9 repelling beads joined by 14 springs

Classical beads a to i move in three dimensions. Each of the springs ab, ah, bc, bd, bi, cd, ch, de, dg, ef, eh, fg, fh, fi has the energy r²/2, and each of the 36 pairs of beads adds 1/r, r being their distance. Springs can cross. Enclose the lowest energy E₀.

Bounds are rounded outwards (lower ones down, upper ones up), the best c down, and energies in other dimensions up. Gaps come from the printed bounds.

For any w > 0, 1/r ≥ m(w) − wr²/2 with m = (3/2)w^(1/3), and equality at w = 1/r³. Giving each pair a weight w leaves Σ m(w) plus a quadratic form in the positions, with the matrix Ω = L − L(w), where L is the springs' graph Laplacian and L(w) that of the weights. So Ω ⪰ 0 proves E₀ ≥ Σ m(w).

Equal weights. The degrees are 2, 4, 3, 4, 3, 4, 2, 4, 2, and det(λ − L) = λ(λ² − 5λ + 5)(λ² − 7λ + 9)(λ² − 8λ + 13)². Its lowest nonzero root, 1.382, must cover the eigenvalue 9w of L(w), so w = 0.1535 (rounded down) and E₀ ≥ 28.91.

Paths. There are 14, 21, 1 pairs at graph distances D = 1, 2, 3. Try w = c/D³. By Cauchy–Schwarz a pair's r² is at most D times the sum of r² along a shortest path, so it loads each spring there by c/D², shared equally among such paths. The loads, divided by c, are
bd fh: 1 + 4/4 + (1/2)/9 = 2.0556
bi fi: 1 + 4/4 = 2
ab ah dg fg: 1 + 3/4 + (1/2)/9 = 1.8056
ch de: 1 + 3/4 = 1.75
bc cd ef eh: 1 + 2/4 = 1.5
Loads up to 1 keep Ω ⪰ 0, so c ≈ 0.4865. The unrounded c gives m ≈ 1.1797, 0.5899, 0.3932 and E₀ ≥ 29.29. Testing Ω directly allows c = 0.6285, for 31.90.

Free weights. E is convex in the Gram matrix of the beads, so its minimum in 8 dimensions is easy to find, and its unrounded distances give the best w, here rounded down.
pairs | D | r | w | m
ab fg | 1 | 1.290 | 0.465 | 1.1621
ah dg | 1 | 1.269 | 0.489 | 1.1818
bc ef | 1 | 1.122 | 0.708 | 1.3369
bd fh | 1 | 1.400 | 0.364 | 1.0710
bi fi | 1 | 1.325 | 0.429 | 1.1313
cd eh | 1 | 1.120 | 0.712 | 1.3394
ch de | 1 | 1.291 | 0.464 | 1.1613
ac eg | 2 | 1.602 | 0.243 | 0.9360
ad gh | 2 | 2.320 | 0.0801 | 0.6466
ae cg | 2 | 2.358 | 0.0762 | 0.6359
af bg | 2 | 2.266 | 0.0859 | 0.6618
ai gi | 2 | 2.025 | 0.12 | 0.7399
be cf | 2 | 2.069 | 0.112 | 0.7230
bf | 2 | 1.759 | 0.183 | 0.8516
bh df | 2 | 1.460 | 0.321 | 1.0271
ce | 2 | 1.725 | 0.194 | 0.8683
ci ei | 2 | 2.279 | 0.0844 | 0.6580
dh | 2 | 1.575 | 0.255 | 0.9512
di hi | 2 | 1.963 | 0.132 | 0.7637
ag | 3 | 3.202 | 0.0304 | 0.4681
Ω has the diagonal 0.41, 1.332, 0.406, 1.183, 0.406, 1.332, 0.41, 1.183, 0.469, and exact elimination finds only the positive pivots 0.410, 0.635, 0.262, 0.343, 0.124, 0.04, 0.003, 0.002. So E₀ ≥ 33.490. Weights of 14 digits (<0.01 s) give 33.508569, and with the best of 150 descents in 3D,
33.508569 ≤ E₀ ≤ 33.508570.

Relative to the upper bound, the gap is 14% with equal weights, 13% with paths, 4.8% with the best c and under 0.0001% with free weights. The relaxed optimum spans 3 dimensions (numerically), with Σx² = 6.99, 3.66, 2.41 along its principal axes. The best energies found in 1D (43.6593) and in 2D (35.0261) obey the same bound.